Four particles with a nuclear force without exchange: the lowest level of each permutation symmetry

Four particles of equal mass move in the three-dimensional continuum at zero total momentum, with H = Σpᵢ²/2m + Σv(rᵢⱼ) over 6 pairs and v(r) = −32 exp(−(r/2)²). Units are MeV and fm, with ħ²/m = 41.47. Functions of their positions are sorted by Young diagrams, from the symmetric [4] to the antisymmetric [1,1,1,1]. Bound the bottom E of the spectrum for each diagram with at most four columns (as spin and isospin require of nucleons). Which orderings follow?

Bounds and ranges are rounded outwards (lower ends down, upper ends up). Gaps come from the printed numbers.

Pairs. At zero total momentum H is the sum over pairs of ap² + v with a = 82.94/4 (Hall–Post), so an even pair is above that operator's lowest even level, and an odd pair above its lowest odd one (0 if there is none). These are at least −4.168 and 0. On average, even pairs outnumber odd ones by the diagram's content, Σ(column − row).
Stars. H is also half the sum, over each choice of a central particle, of the others moving independently around it in ap² + v with a = 41.47/3 (Lévy-Leblond). They must fill its levels as if each column of the diagram were one kind of fermion. Let Fₙ be the sum of the lowest n states; labels such as 1p count the levels within a partial wave. A column of length n then contributes [(4 − n)Fₙ + nFₙ₋₁]/2. The lowest states are at or above −7.495 (1s) and 0 (the continuum).
diagram | content | even, odd pairs | pairs: E ≥
[4] | 6 | 6, 0 | −25.01
[3,1] | 2 | 4, 2 | −16.68
[2,2] | 0 | 3, 3 | −12.51
[2,1,1] | −2 | 2, 4 | −8.34
[1,1,1,1] | −6 | 0, 6 | 0
Stars beat pairs for none of these; for [1,1,1,1] they give 2 F₃ ≥ −14.99.

Upper bounds come from one determinant for each column, a product that has exactly that symmetry because the columns fill nested sets of oscillator orbitals, the lowest being exp(−r²/2s), filled in the order x, y, z, xx, xy, xz, yy, …. With Q quanta, their internal kinetic energy is 41.47(Q + 4.5)/2s, and their potential energy is a sum of Talmi integrals Iₖ, the means of v in the densities r²ᵏ exp(−r²/2s). As v is concave in r², any tangent α + λr² lies above it, and that solvable problem bounds E from the same side (envelope theory). The gap to the best lower bound is relative to the size of the lower bound. Where no s binds, separated particles give 0.
diagram | Q | ⟨V⟩ | s | E ≤ | envelope: E ≤ | gap
[4] | 0 | 6I₀ | 1.79 | −21.47 | −0.65 | 14%
[3,1] | 1 | 4I₀ + 2I₁ | 2.83 | −0.86 | – | 95%
[2,2] | 2 | (11/4)I₀ + (5/2)I₁ + (3/4)I₂ | – | 0 | – | –
[2,1,1] | 2 | 2I₀ + 4I₁ | – | 0 | – | –
[1,1,1,1] | 3 | 6I₁ | – | 0 | – | –

What follows. The bounds order 5 of the 10 pairs of diagrams, through chains of these steps: [4] is below [3,1], [2,2] and [2,1,1]; [3,1] is below [1,1,1,1]. The step from [4] to [3,1] costs between 4.7 and 25.